Branching on symmetry in a 2-RDM bound: 8 electrons in 6 orbitals of the molecule N=CO

The molecule CH₃NO (SMILES N=CO). Bond lengths in Å: N–C 1.25; N–H4 1.01. We keep 8 electrons in 6 localized RHF/def2-SVP orbitals, and freeze the other 16. Filled in the mean field: 1 = σ(N–H4), 2 = p(O), 3 = sp(N), 4 = π(N–C). Empty: 5 = π*(N–C), 6 = σ*(N–H4).

H = Σ h_pq E_pq + ½ Σ (pq|rs)(E_pq E_rs − δ_qr E_ps), where E_pq = a_p†a_q + b_p†b_q, and a and b annihilate up and down electrons. Our bounds are for this finite model, defined by these rounded integrals, with h_pq = h_qp, (pq|rs) = (qp|rs) = (rs|pq) and all others zero. Repulsion integrals under 5 were replaced by their mean field. All energies are in millihartree.
h11 = −3860, h22 = −2698, h33 = −3658, h44 = −3382, h55 = −2882, h66 = −2773, h13 = −142, h16 = −549, h24 = 13, h25 = 127, h36 = −6, h45 = −433
(11|11) = 765, (11|22) = 201, (11|33) = 511, (11|44) = 467, (11|55) = 408, (11|66) = 678, (22|22) = 727, (22|33) = 237, (22|44) = 274, (22|55) = 351, (22|66) = 194, (33|33) = 721, (33|44) = 495, (33|55) = 440, (33|66) = 491, (44|44) = 523, (44|55) = 491, (44|66) = 434, (55|55) = 527, (55|66) = 382, (66|66) = 664
(13|13) = 32, (14|14) = 28, (15|15) = 20, (16|16) = 166, (24|24) = 8, (25|25) = 45, (34|34) = 38, (35|35) = 31, (36|36) = 32, (45|45) = 139, (46|46) = 15, (56|56) = 13
(11|13) = 22, (11|16) = 53, (11|24) = −26, (11|25) = −44, (11|36) = 38, (11|45) = 129, (22|13) = −10, (22|16) = 29, (22|24) = 5, (22|25) = 110, (22|36) = −16, (22|45) = −57, (33|13) = 31, (33|16) = 137, (33|24) = −26, (33|25) = −43, (33|45) = 143, (44|16) = 103, (44|24) = −9, (44|25) = −49, (44|36) = −7, (44|45) = 57, (55|16) = 91, (55|24) = 7, (55|25) = −40, (55|36) = −7, (55|45) = −15, (66|13) = 14, (66|16) = 18, (66|24) = −24, (66|25) = −39, (66|36) = 32, (66|45) = 120
(12|14) = −5, (13|16) = 16, (13|36) = 25, (13|45) = 19, (14|15) = 22, (14|34) = 13, (14|35) = 14, (14|46) = 16, (14|56) = 16, (15|34) = 14, (15|35) = 14, (15|46) = 14, (15|56) = 15, (16|24) = −9, (16|25) = −12, (16|36) = −7, (16|45) = 51, (23|34) = −6, (23|35) = −6, (24|45) = −29, (25|45) = −5, (34|35) = 32, (34|46) = 7, (34|56) = 10, (35|46) = 9, (35|56) = 10, (36|45) = 11, (46|56) = 14

We want a narrow window on the energy E of the lowest singlet. Does symmetry help more than further positivity conditions? The variational 2-RDM (two-electron reduced density matrix) lower bound, or bootstrap, is a semidefinite program. Its unknowns are the one- and two-body moments (expectation values), and it minimizes ⟨H⟩ under conditions that the true state meets. The moments that it finds, the minimizer, need not be those of any state. They can be taken real, and averaged over spin rotations and the changes of orbitals' signs that leave H unchanged. We start with the sum rules ⟨N⟩ = 8, ⟨E_pq N⟩ = 8⟨E_pq⟩ and ⟨S²⟩ = 0, and with ⟨O†O⟩ ≥ 0 for every O that removes two electrons (the P condition), adds two (Q) or moves one (G). Our plan from the start is to branch on a symmetry. In the first step we compare that with some cheap conditions, and then we set a target for the gap. At each later step we try further conditions, going on to larger ones, up to a limit, if none gains much. We shortlist them by their results, and from that list keep the cheapest that meets the target, or else the cheapest that gains at least half as much as the best.

For orbital 1, say, α1 = a1†a1, β1 = b1†b1, α1′ = 1 − α1, n1 = E11, m1 = 2 − n1, S1 is its spin, and z1, s1 and d1 project on zero, single and double occupation. A configuration lists the number of electrons in each orbital. The upper bound comes from a trial state, here the lowest singlet eigenvector, at −15978.170. Its main configurations, with their weights rounded down, are 222200 95.8%, 222020 2.6%, 022202 0.73%, 122111 0.24%, 222110 0.12%, 202220 0.07%. Numbers are computed in floating point unless they are called proved. Proved bounds are rounded outwards. Unproved energies and gains can be off by 1 in their last digit, as we round them so that they add up. Working uses the printed numbers, an expectation value given without working uses the unrounded moments, and a 0 may be a small number rounded.

Step 1. P, Q and G give −15980.021, which leaves a gap of 1.851. We show a few of the moments, rounded, in units of 10⁻⁴. We mostly pick ones that differ a lot from the trial state's, or that a test below depends on.
moment | meaning | trial state | minimizer
d6 | σ*(N–H4) doubly occupied | 83 | 93
m1m4 | holes in σ(N–H4) times holes in π(N–C) | 35 | 73
m1n5 | holes in σ(N–H4) times electrons in π*(N–C) | 42 | 109
m4n6 | holes in π(N–C) times electrons in σ*(N–H4) | 40 | 75
n5n6 | electrons in π*(N–C) times electrons in σ*(N–H4) | 41 | 126
E61² | a pair from σ(N–H4) to σ*(N–H4) | −1740 | −1808
E51E64 | electrons from σ(N–H4) to π*(N–C) and from π(N–C) to σ*(N–H4) | −43 | −240
Against the trial state, the minimizer changes the terms of H that move no electrons by +2.42. Among the others, it saves most on moving two electrons from σ(N–H4) and π(N–C) to π*(N–C) and σ*(N–H4) (−1.19), then a pair from σ(N–H4) to σ*(N–H4) (−1.13), then a pair from sp(N) to σ*(N–H4) (−0.60).
With K = n5 + n6 electrons excited, ⟨K(K − 1)⟩/⟨K⟩ would be 1 for double excitations alone. It is 1.01 in the trial state and 1.21 in the minimizer, whose excitations come in larger bunches.

To find the numbered tests, we scan thousands of simple inequalities at the minimizer, and pick a few that it breaks, favouring short ones with a large estimated gain. For contrast, we sometimes add one that it meets.

(1) The spin of σ*(N–H4) can't pair fully with σ(N–H4) and π*(N–C) at once. They have spin j ≤ 1, and its product with a spin ½ is at least −(j + 1)/2. So S6·(S1 + S5) ≥ −s6.
⟨s6 + S1·S6 + S5·S6⟩ = 21 + (−12) + (−15) = −6, which is impossible. The trial state gives 1.1.

Erdahl's T1 condition is ⟨O†O + OO†⟩ ≥ 0 for any sum O of products of three annihilators. The three-body terms cancel. T2 is like T1, but for products of a creator followed by two annihilators. T2′ extends T2 by letting each of its two squares add its own single annihilators, on any of the same orbitals, to O. Braces limit O to some orbitals. Three sets in braces give the orbitals for each of O's three factors. Doublet or quartet limits O to that spin. We can ask that a few orbitals have a positive reduced density matrix, with only the electron numbers and spins that the other orbitals can complete. Its higher moments are new unknowns, shared with any other condition on those orbitals.
A condition's cost is its number of Lagrange multipliers: one for an equation or inequality, and r(r + 1)/2 for each spin block with r rows, which makes 2034 for P, Q and G. Its least eigenvalue is that of its matrix at the current minimizer, in the moments' units, with a row for each distinct product of operators. Its gain is the rise in the bound when we add it and solve again. A density matrix has a row for each allowed state. Higher moments are chosen to make the least eigenvalue as large as possible, even where kept conditions share them.
To search for good orbitals for a type of condition, we estimate the gains of many choices, solve with up to three of the most promising, and list the best. Other candidates may just take the orbitals of a numbered test. In all we solve with 12 conditions, and list 6.
condition | cost | least eigenvalue | gain
(1) for every choice of orbitals | 60 | – | 0.039
T2′ on {1,3} | 81 | −6.1 | 0.034
density matrix of {1,5,6} | 91 | −0.96 | 0.408
T1 on {6}{1,3,6}{1,3,4,5} | 151 | −7.3 | 0.242
T1 on {1,3,5,6} | 220 | −7.7 | 0.380
quartet T2 on {1,2,3,5,6}†{1,5,6}{4,5,6} | 465 | −12 | 0.852

Now consider symmetry. Every term of H changes the number of electrons in {1,3,6} by an even amount, so an eigenstate can be taken to have a definite parity there, which is that of the number of singly occupied orbitals.
{1,3,6} is even in the trial state, which requires four inequalities. The minimizer does worst on −s1 + s3 + s6 ≥ 0, with ⟨−s1 + s3 + s6⟩ = −27 + 5 + 21 = −1, which shows that it mixes in the other parity.

We can add the density matrix of such a set with both parities, or branch: solve once with only its even states and once with only its odd ones, and take the lower of the two bounds.
orbitals | both parities | even | odd | gain
{1,3,6} | −15979.545 | −15979.534 | −15659.986 | 0.487
As planned, we branch on {1,3,6}, which gains less than the best of the conditions above, even though we put a low cap on their cost. The density matrix with both parities already gives 0.476 of that gain. Adding all of T1 instead would gain 1.195 at a cost of 2695. The odd branch is already above the trial state, so only the even one needs more work, and its gap is 1.364. We set a target of 0.4. From now on, a density matrix keeps only the states that can occur in that branch.

Step 2.
moment | meaning | trial state | minimizer
d6 | σ*(N–H4) doubly occupied | 83 | 93
m1m4 | holes in σ(N–H4) times holes in π(N–C) | 35 | 85
m1n5 | holes in σ(N–H4) times electrons in π*(N–C) | 42 | 111
n5n6 | electrons in π*(N–C) times electrons in σ*(N–H4) | 41 | 127
E51E64 | electrons from σ(N–H4) to π*(N–C) and from π(N–C) to σ*(N–H4) | −43 | −177
⟨K(K − 1)⟩/⟨K⟩ is 1.23, against 1.01 in the trial state.

The negative eigenvalues of the whole T2 matrix, over spin orbitals, add up to −1391 in those units, with most weight on products of the orbitals 4†45 (5%), 5†16 (4%), 1†16 (4%) and 4†46 (4%).

(2) The spin of π(N–C) can couple to σ*(N–H4) only while that holds one electron, and S4·S6 is −¾ in a singlet and ¼ in a triplet. So S4·S6 ≤ ¼ s6.
⟨¼ s6 − S4·S6⟩ = ¼(21) − 10 = −4.75, which is impossible. The trial state gives 1.5. Mixing in 4.75/6.25 ≈ 76% of the trial state would repair it, so alone it can close at most that much of the gap.

(3) Let T = S3 + S5 + S6, the spin of sp(N), π*(N–C) and σ*(N–H4), and X = s5 − s3 − s6. If just 5 is singly occupied, X = 1 and a spin is left over, so T² ≥ ¾. Otherwise X ≤ 0. So T² ≥ ¾X.
⟨T² − ¾X⟩ = ⟨(3/2) s3 + (3/2) s6 + 2 S3·S5 + 2 S3·S6 + 2 S5·S6⟩ = (3/2)(6) + (3/2)(21) + 2(−3) + 2(0) + 2(−14) = 6.5, so it holds. The trial state gives 22.6.

(4) This tests the amplitude for moving two electrons from σ(N–H4) and π*(N–C) to π(N–C) and σ*(N–H4) with the T2 operators u = E41a6, v = E56a6 and w = E14a6, writing (u,v) for ⟨u†v + vu†⟩.
(u,u) = ⟨m1 − ½ m1m4 − ½ m1n6 + ½ m4n6 − 2 S1·S4⟩ = 194 − ½(85) − ½(369) + ½(98) − 2(−10) = 36
(v,v) = ⟨½ n5 + d6 − ½ n5n6⟩ = ½(641) + 93 − ½(127) = 350
(w,w) = ⟨m4 − ½ m1m4 + ½ m1n6 − ½ m4n6 − 2 S1·S4⟩ = 602 − ½(85) + ½(369) − ½(98) − 2(−10) = 715
(u,v) = ⟨½ E41E65⟩ = ½(−278) = −139
(u,w) = ⟨E41²⟩ = 46
(v,w) = ⟨½ E14E65⟩ = ½(−18) = −9
For O = 10u + 4v − w, (O,O) = 100(36) + 16(350) + 715 + 80(−139) − 20(46) − 8(−9) = −2053, which is impossible. The trial state gives 1697. So alone it can close at most 2053/3750 ≈ 55% of the gap.

(5) This tests the amplitude for moving two electrons from σ(N–H4) and π*(N–C) to π(N–C) and σ*(N–H4) with the T2 operators u = b6†a1a6, v = b5†a4a6 and w = b6†a4a5.
(u,u) = ⟨α1α6β6′ + α1′α6′β6⟩ = ⟨½ n6 − d6 + ⅔ S1·S6⟩ = ½(207) − 93 + ⅔(−14) ≈ 1.2
(v,v) = ⟨α4β5′α6 + α4′β5α6′⟩ = ⟨½ n6 + ¼ m4n5 − ¼ m4n6 − ¼ n5n6 + ⅓ S4·S5 + ⅓ S4·S6 + ⅓ S5·S6⟩ = ½(207) + ¼(1171) − ¼(98) − ¼(127) + ⅓(−21) + ⅓(10) + ⅓(−14) ≈ 332
(w,w) = ⟨α4α5β6′ + α4′α5′β6⟩ = ⟨½ n5 − ¼ m4n5 + ¼ m4n6 − ¼ n5n6 + ⅓ S4·S5 + ⅓ S4·S6 + ⅓ S5·S6⟩ = ½(641) − ¼(1171) + ¼(98) − ¼(127) + ⅓(−21) + ⅓(10) + ⅓(−14) ≈ 12.2
(u,v) = ⟨−a4†b6†b5a1⟩ = ⟨−⅓ E41E65 − ⅙ E61E45⟩ = −⅓(−278) − ⅙(238) = 53
(u,w) = ⟨a1†a6†a5a4⟩ = ⟨⅙ E14E65 − ⅙ E64E15⟩ = ⅙(−18) − ⅙(−14) ≈ −0.7
(v,w) = ⟨−a6†b6†b5a5⟩ = ⟨−½ E65²⟩ = −½(54) = −27
For O = 6u − v − w, (O,O) = 36(1.2) + 332 + 12.2 − 12(53) − 12(−0.7) + 2(−27) ≈ −294, which is impossible. The trial state gives 129.

We solve with 18 conditions, and list 11.
condition | cost | least eigenvalue | gain
(2) alone | 1 | – | 0.032
(4) alone | 1 | – | 0.130
density matrix of {4,6} | 15 | −2.2 | 0.032
T2 on {4,6} | 39 | −2.4 | 0.006
T2 on {1,4,5}†{6}{1,4,6} | 141 | −12 | 0.264
T2 on {5,6}†{1,4}{5,6} | 172 | −15 | 0.297
density matrices of {1,4,6}, {1,5,6} and {4,5,6} | 240 | −1.4 | 0.430
T2′ on {1,6}†{1,6}{4,5} | 336 | −23 | 0.512
density matrix of {1,4,5,6} | 364 | −1.8 | 0.948
T2 on {1,3,6}†{1,6}{4,5} | 378 | −21 | 0.599
quartet T2 on {1,2,3,5,6}†{1,5,6}{4,5,6} | 465 | −14 | 0.712
We keep T2′ on {1,6}†{1,6}{4,5}, and the gap falls to 0.852.

Step 3.
moment | meaning | trial state | minimizer
m1n5 | holes in σ(N–H4) times electrons in π*(N–C) | 42 | 90
n5n6 | electrons in π*(N–C) times electrons in σ*(N–H4) | 41 | 107
E61² | a pair from σ(N–H4) to σ*(N–H4) | −1740 | −1758
E61E54 | electrons from σ(N–H4) to σ*(N–H4) and from π(N–C) to π*(N–C) | −827 | −909
E64E15 | electrons from π(N–C) to σ*(N–H4) and from π*(N–C) to σ(N–H4) | 2 | −11
⟨K(K − 1)⟩/⟨K⟩ is 1.17, against 1.01 in the trial state.

The negative eigenvalues of T2 add up to −905, led by 5†16 (6%), 4†16 (4%), 1†26 (4%) and 1†45 (4%).

(6) This tests the amplitude for moving two electrons from π(N–C) and π*(N–C) to σ(N–H4) and σ*(N–H4) with the T2 operators u = b5†a1a6, v = b1†a1a4, w = b1†a1a5 and x = b5†a3a6.
(u,u) = ⟨α1β5′α6 + α1′β5α6′⟩ = ⟨½ n6 + ¼ m1n5 − ¼ m1n6 − ¼ n5n6 + ⅓ S1·S5 + ⅓ S1·S6 + ⅓ S5·S6⟩ = 4
(v,v) = ⟨α1β1′α4 + α1′β1α4′⟩ = ⟨½ m1 − z1 + ⅔ S1·S4⟩ = 6
(w,w) = ⟨α1β1′α5 + α1′β1α5′⟩ = ⟨½ m1 − z1 + ⅔ S1·S5⟩ = 20
(x,x) = ⟨α3β5′α6 + α3′β5α6′⟩ = ⟨½ n6 + ¼ m3n5 − ¼ m3n6 − ¼ n5n6 + ⅓ S3·S5 + ⅓ S3·S6 + ⅓ S5·S6⟩ = 71
(u,v) = ⟨−a6†b1†b5a4⟩ = ⟨−⅙ E14E65 − ⅓ E64E15⟩ = 7
(u,w) = ⟨−a5†b5†b1a6⟩ = ⟨−½ E51E56⟩ = 7
(u,x) = ⟨−a3†a1β5 + a3†a1α6⟩ = ⟨−⅓ E31n5 + ⅙ E31n6 − ⅙ E51E35 − ⅙ E61E36⟩ = 15
(v,w) = ⟨−a5†a4α1′ + a5†a4β1′⟩ = ⟨⅙ E54m1 − ⅓ E51E14⟩ = 0
(v,x) = 0
(w,x) = 0
For O = 5u − 3v − w − x, (O,O) = 25(4) + 9(6) + 20 + 71 − 30(7) − 10(7) − 10(15) + 6(0) + 6(0) + 2(0) = −185, which is impossible. The trial state gives 112. So alone it can close at most 185/297 ≈ 62% of the gap.

We solve with 14 conditions, and list 7.
condition | cost | least eigenvalue | gain
(6) alone | 1 | – | 0.027
T2 on {1,2} | 39 | 1.7 | 0.000
T2 on {4,5}†{5}{1,3,6} | 99 | −7.0 | 0.041
density matrices of {1,2,4}, {1,5,6} and {2,4,6} | 240 | −0.88 | 0.159
density matrix of {1,4,5,6} | 364 | −0.98 | 0.436
T2 on {1,5}†{1,3}{4,5,6} | 378 | −5.9 | 0.030
T2′ on {4,5,6}†{1,5}{5,6} | 480 | −6.2 | 0.041
We keep the density matrix of {1,4,5,6}, and the gap falls to 0.416.

Step 4. The unit is now 10⁻⁵.
moment | meaning | trial state | minimizer
z3 | sp(N) empty | 74 | 90
m3n5 | holes in sp(N) times electrons in π*(N–C) | 216 | 326
n5n6 | electrons in π*(N–C) times electrons in σ*(N–H4) | 414 | 605
S2·S3 | spin correlation of p(O) and sp(N) | 0 | 11
E61E54 | electrons from σ(N–H4) to σ*(N–H4) and from π(N–C) to π*(N–C) | −8275 | −8510
Against the trial state, the minimizer changes the terms of H that move no electrons by +0.72. Among the others, it saves most on moving two electrons from σ(N–H4) and π(N–C) to π*(N–C) and σ*(N–H4) (−0.23), then a pair from σ(N–H4) to σ*(N–H4) (−0.20), then a pair from sp(N) to σ*(N–H4) (−0.17).

The negative eigenvalues of T2 add up to −3328, led by 5†16 (4%), 4†35 (4%), 3†35 (4%) and 6†56 (3%).

(7) This tests the amplitude for moving an electron from σ(N–H4) to sp(N) with the T2 operators u = b3†a3a5, v = b1†a3a5, w = b3†a1a5 and x = b3†a4a6.
(u,u) = ⟨α3β3′α5 + α3′β3α5′⟩ = ⟨½ m3 − z3 + ⅔ S3·S5⟩ = 25
(v,v) = ⟨β1′α3α5 + β1α3′α5′⟩ = ⟨½ m3 − ¼ m1m3 + ¼ m1n5 − ¼ m3n5 + ⅓ S1·S3 + ⅓ S1·S5 + ⅓ S3·S5⟩ = 156
(w,w) = ⟨α1β3′α5 + α1′β3α5′⟩ = ⟨½ m1 − ¼ m1m3 − ¼ m1n5 + ¼ m3n5 + ⅓ S1·S3 + ⅓ S1·S5 + ⅓ S3·S5⟩ = 887
(x,x) = ⟨β3′α4α6 + β3α4′α6′⟩ = ⟨½ m4 − ¼ m3m4 + ¼ m3n6 − ¼ m4n6 + ⅓ S3·S4 + ⅓ S3·S6 + ⅓ S4·S6⟩ = 2901
(u,v) = ⟨b3†b1α3′ − b3†b1α5⟩ = ⟨½ m3E31 − ⅓ E31n5 − ⅙ E51E35⟩ = 62
(u,w) = ⟨−a3†a1 + a3†a1β3′ + a3†a1α5⟩ = ⟨−½ E31 + ½ m3E31 + ⅙ E31n5 − ⅙ E51E35⟩ = −89
(u,x) = ⟨a4†a6†a5a3⟩ = ⟨⅙ E43E65 − ⅙ E63E45⟩ = −144
(v,w) = ⟨−a3†b3†b1a1⟩ = ⟨−½ E31²⟩ = −194
(v,x) = 0
(w,x) = ⟨a4†a6†a5a1⟩ = ⟨⅙ E41E65 − ⅙ E61E45⟩ = −742
For O = 13u − 3v + w + x, (O,O) = 169(25) + 9(156) + 887 + 2901 − 78(62) + 26(−89) + 26(−144) − 6(−194) − 6(0) + 2(−742) = −1797, which is impossible. The trial state gives 1266. So alone it can close at most 1797/3063 ≈ 59% of the gap.

(8) This tests the amplitude for moving an electron from p(O) to π(N–C) with the T2′ operators u = a2E23, v = m2a3, w = E43a2 and x = E42a3.
(u,u) = ⟨m2 − z2 − 2 S2·S3⟩ = 153
(v,v) = ⟨m2 + 2 z2⟩ = 425
(w,w) = ⟨m4 + ½ m2m3 − ½ m2m4 − ½ m3m4 − 2 S3·S4⟩ = 5899
(x,x) = ⟨m4 + ½ m2m3 − ½ m2m4 − ½ m3m4 − 2 S2·S4⟩ = 5958
(u,v) = ⟨½ m2 + z2⟩ = 213
(u,w) = ⟨−E42 + ½ E42m2 + E43E32⟩ = −714
(u,x) = ⟨½ E42 + ½ E42m2 − ½ E43E32⟩ = 435
(v,w) = ⟨−½ E42 − ½ E42m2 + ½ E43E32⟩ = −435
(v,x) = ⟨E42 + E42m2 − ½ E42m3⟩ = 880
(w,x) = ⟨−½ m4 − ¼ m2m3 + ¼ m2m4 + ¼ m3m4 − S2·S3 + S2·S4 + S3·S4⟩ = −3011
For O = 18u − 9v + 2w + x, (O,O) = 324(153) + 81(425) + 4(5899) + 5958 − 324(213) + 72(−714) + 36(435) − 36(−435) − 18(880) + 4(−3011) = −3433, which is impossible. The trial state gives 2363.

(9) W = S3·S4 − 3 S2·S3 vanishes unless sp(N) has an unpaired electron. If only orbital 4 has one too, W ≥ −¾, and if only 2 has, W ≥ −¾. If both have, W is −½ in the quartet and ½ ± ½√13 in the doublets. So, rounding down, W ≥ −(11/8) s3.
⟨(11/8) s3 + S3·S4 − 3 S2·S3⟩ = (11/8)(68) + (−21) − 3(11) = 39.5, so it holds. The trial state gives 65.

We solve with 14 conditions, and list 7.
condition | cost | least eigenvalue | gain
(7) alone | 1 | – | 0.011
(7) with any coefficients | 10 | −11 | 0.014
T2 on {1,2} | 39 | 42 | 0.000
density matrix of {2,3,4} | 80 | −1.6 | 0.030
density matrix of {1,3,5} | 80 | −3.7 | 0.089
T2 on {1,3,4}†{1,3}{5,6} | 378 | −12 | 0.011
T2′ on {1,3}†{3,6}{4,5} | 387 | −7.3 | 0.005
We keep the density matrix of {1,3,5}, and the gap falls to 0.327.

That meets the target. Without branching, the same additions and the density matrix of {1,3,6} with both parities would leave 0.372. For comparison, the even branch would leave 0.560 with all of T1 at a cost of 2695, or 0.021 with all of T2′ at a cost of 30201.

For the conditions that we kept, the Lagrange multipliers write H as a constant plus terms with nonnegative expectation values (a sum-of-squares certificate, too long to print). Rounding them and the trial state, checking in exact arithmetic and rounding the result outwards proves that the odd branch is at least −15659.986, and that −15978.497 ≤ E ≤ −15978.169.
Evaluating the certificate in the trial state shows where the remaining gap is, rounded so as to add up: 0.004 in P, 0.050 in Q, 0.161 in G, 0.031 in the density matrix of {1,3,6}, 0.064 in the density matrix of {1,4,5,6} and 0.017 in the density matrix of {1,3,5}. The other condition has under 0.001.